The Neumann gap of a polyomino of 17 squares

· A · · · ·
B C · · D ·
E F G H I J
· K L · · M
N O · · · ·
P Q · · · ·

With ∂ψ/∂n = 0 on the boundary of these 17 unit squares, the continuum −∇² has λ₁ = 0. Bound λ₂. Where is its eigenfunction steepest?

Bounds are rounded outwards (lower ones down, upper ones up). Widths come from the printed bounds.

Let m be the mean of ψ on a square. Over adjacent pairs, Σ(m − m′)² ≤ ∫|∇ψ|², and the variance within the squares is at most ∫|∇ψ|²/π². Adding the variances between and within them gives 1/λ₂ ≤ 1/a + 1/π², where a is the gap of the squares' graph Laplacian.

Dropping BE, GL and PQ leaves a tree. Join every pair of squares by its path. By Cauchy–Schwarz, 17/a is at most the largest total length of the paths through one link.

link | smaller side | sizes | each side's summed distances to it | total length
FG | DGHIJM | 6, 11 | 13, 21 | 6×11 + 11×13 + 6×21 = 335
GH | DHIJM | 5, 12 | 8, 32 | 5×12 + 12×8 + 5×32 = 316
FK | KLNOPQ | 6, 11 | 9, 25 | 6×11 + 11×9 + 6×25 = 315
HI | DIJM | 4, 13 | 4, 44 | 4×13 + 13×4 + 4×44 = 280
KO | NOPQ | 4, 13 | 4, 37 | 4×13 + 13×4 + 4×37 = 252
CF | ABC | 3, 14 | 2, 35 | 3×14 + 14×2 + 3×35 = 175
IJ | JM | 2, 15 | 1, 58 | 2×15 + 15×1 + 2×58 = 161
NO | NP | 2, 15 | 1, 51 | 2×15 + 15×1 + 2×51 = 147
JM | M | 1, 16 | 0, 73 | 16 + 73 = 89
NP | P | 1, 16 | 0, 66 | 16 + 66 = 82
DI | D | 1, 16 | 0, 60 | 16 + 60 = 76
OQ | Q | 1, 16 | 0, 53 | 16 + 53 = 69
AC | A | 1, 16 | 0, 50 | 16 + 50 = 66
BC | B | 1, 16 | 0, 50 | 16 + 50 = 66
KL | L | 1, 16 | 0, 44 | 16 + 44 = 60
EF | E | 1, 16 | 0, 39 | 16 + 39 = 55

So a ≥ 17/335 and λ₂ ≥ 0.0504. The full Laplacian has the diagonal (1, 2, 3, 1, 2, 4, 3, 2, 3, 2, 3, 2, 1, 2, 3, 2, 2). With 0.0959 taken off it, the pivots are 0.904, 1.90, 1.27, 0.904, 1.16, 1.40, 2.19, 1.45, 1.11, 1.00, 1.80, −0.204, 0.917, 1.90, 1.82, 1.23, 0.00091. Only L's is negative, so a > 0.0959 and λ₂ ≥ 0.0949. From above, try a bilinear ψ with these corner values:

  ·  −7  −7   ·   ·   ·   ·
 −7  −7  −7   ·  18  17   ·
 −7  −6  −4   4  14  19  22
 −7  −6  −4   2  13  21  22
−11  −9  −6  −3   ·  23  23
−12 −11 −11   ·   ·   ·   ·
−12 −12 −12   ·   ·   ·   ·

Summed from A to Q, ∫|∇ψ|² = (0 + 4 + 34 + 66 + 6 + 24 + 304 + 676 + 264 + 34 + 76 + 204 + 16 + 28 + 96 + 4 + 6)/6 = 307, ∫ψ² = (1764 + 1642 + 1312 + 10428 + 1524 + 912 + 160 + 2788 + 10230 + 15892 + 1444 + 372 + 17830 + 4174 + 3126 + 4972 + 4764)/36 = 13889/6 and ∫ψ = 5/4. Without its mean, ψ gives λ₂ ≤ 0.133. On triangles of diameter h, Crouzeix–Raviart elements with Liu's correction, and conforming linear ones, give these lower and upper bounds:

h | edges | lower | upper | width/upper | time
1 | 117 | 0.104 | 0.134 | 22% | 20 ms
1/2 | 438 | 0.111 | 0.123 | 9.8% | 30 ms
1/4 | 1692 | 0.1147 | 0.1193 | 3.9% | 60 ms
1/8 | 6648 | 0.1160 | 0.1179 | 1.6% | 0.3 s (also bounding λ₃ to λ₆)

As the last mesh also gives λ₃ ≥ 0.225, the level is simple. An accurate trial state spends these percentages of its kinetic energy in each square, uncertified:

 · <1  ·  ·  ·  ·
<1  1  ·  ·  2  ·
<1  3 19 34 15  3
 ·  7  8  ·  ·  1
 1  5  ·  ·  ·  ·
<1  1  ·  ·  ·  ·

G, H and I take 68% of it, on 18% of the area.